Smearing bounds for an electron gas in two bands

Point charges Z fill space on a rigid background of charge density −3/(4πr_s³), with Coulomb forces, in Hartree units. We bound the ground-state energy per particle, ε, at r_s = 0.2, 2, 8 and 30.

Species | Fixed share | Z | Principal masses | Statistics
A | 0.1 | 1 | 1, 1, 5 | Fermi, two flavours
B | 0.9 | 1 | 4 | Fermi, four flavours

Bounds are rounded outwards (lower ones down, upper ones up), and each species' trial energy is rounded up. Gaps come from the printed numbers.

Following Lieb and Narnhofer, smear each charge over a radius R, with a share Q(y) of it within yR. By Newton's theorem that lowers the repulsion, and with the self-energies Z²α/R added the electrostatic energy is positive. Here α = (1 + ∫₀¹Q²/y² dy)/2. The background costs ZβR²/(2r_s³) more, with β = ∫₀¹y² dQ. The best R = r_s∛(Zα/β) bounds the potential energy by −cZ^(5/3)/r_s, where c = (3/2)∛(α²β).

(a) The density ∝ y(1 + 3y²)(1 − y⁵) has Q = (99/145)y⁴ + (198/145)y⁶ − (44/145)y⁹ − (108/145)y¹¹, so Q²/y² = (9801/21025)y⁶ + (39204/21025)y⁸ + (39204/21025)y¹⁰ − (8712/21025)y¹¹ − (38808/21025)y¹³ − (42768/21025)y¹⁵ + (1936/21025)y¹⁶ + (9504/21025)y¹⁸ + (11664/21025)y²⁰. Then 2α = 1 + 9801/147175 + 4356/21025 + 3564/21025 − 726/21025 − 2772/21025 − 2673/21025 + 1936/357425 + 9504/399475 + 3888/147175 = 2292081/1901501, and β = 66/145 + 297/290 − 36/145 − 1188/1885 = 453/754. So ∛(α/β) = 1.001 and c ≤ 0.9031.

(b) The density ∝ y²(1 + 2y²)(1 − y⁵) has Q = (21/23)y⁵ + (30/23)y⁷ − (21/46)y¹⁰ − (35/46)y¹², so Q²/y² = (441/529)y⁸ + (1260/529)y¹⁰ + (900/529)y¹² − (441/529)y¹³ − (1365/529)y¹⁵ − (1050/529)y¹⁷ + (441/2116)y¹⁸ + (735/1058)y²⁰ + (1225/2116)y²². Then 2α = 1 + 49/529 + 1260/5819 + 900/6877 − 63/1058 − 1365/8464 − 175/1587 + 441/40204 + 35/1058 + 1225/48668 = 1869475475/1586771472, and β = 15/23 + 70/69 − 35/92 − 15/23 = 175/276. So ∛(α/β) = 0.9758 and c ≤ 0.9056.

(c) The density ∝ y³(1 + y)(1 − y⁵) has Q = (154/125)y⁶ + (132/125)y⁷ − (84/125)y¹¹ − (77/125)y¹², so Q²/y² = (23716/15625)y¹⁰ + (40656/15625)y¹¹ + (17424/15625)y¹² − (25872/15625)y¹⁵ − (45892/15625)y¹⁶ − (20328/15625)y¹⁷ + (7056/15625)y²⁰ + (12936/15625)y²¹ + (5929/15625)y²². Then 2α = 1 + 2156/15625 + 3388/15625 + 17424/203125 − 1617/15625 − 45892/265625 − 3388/46875 + 336/15625 + 588/15625 + 5929/359375 = 11128859/9530625, and β = 231/250 + 308/375 − 924/1625 − 66/125 = 253/390. So ∛(α/β) = 0.9655 and c ≤ 0.9071.

The uniform ball has α = β = 3/5 and c = 9/10, the best of these. Ideal Fermi seas, with the masses' geometric mean, bound the kinetic energy by (0.1 × 0.139215 + 0.9 × 0.162215)/r_s² = 0.159915/r_s². From above, fermions take the best of a Fermi sea, a polarized one and a polarized determinant of Gaussians on a bcc lattice. The species are either mixed but independent, or apart in neutral domains, and the table has each one's energy per particle.

r_s | 0.2 | 2 | 8 | 30
ε ≥, (a) | −0.518 | −0.4116 | −0.1104 | −0.02993
ε ≥, (b) | −0.531 | −0.4129 | −0.1108 | −0.03001
ε ≥, (c) | −0.538 | −0.4136 | −0.1109 | −0.03006
ε ≥, uniform balls | −0.503 | −0.4101 | −0.1101 | −0.02983
A mixed | 2.474 (sea) | −0.0715 (polarized) | −0.0340 (crystal) | −0.01138 (crystal)
B mixed | 2.300 (sea) | −0.1817 (crystal) | −0.0767 (crystal) | −0.02450 (crystal)
ε ≤, mixed | 2.318 | −0.1706 | −0.0724 | −0.02318
A apart | 13.986 (sea) | −0.0553 (sea) | −0.0556 (crystal) | −0.02204 (crystal)
B apart | 2.533 (sea) | −0.1831 (crystal) | −0.0788 (crystal) | −0.02529 (crystal)
ε ≤, apart | 3.679 | −0.1703 | −0.0764 | −0.02496
best gap/(0.9/r_s) | 63% | 53% | 30% | 16%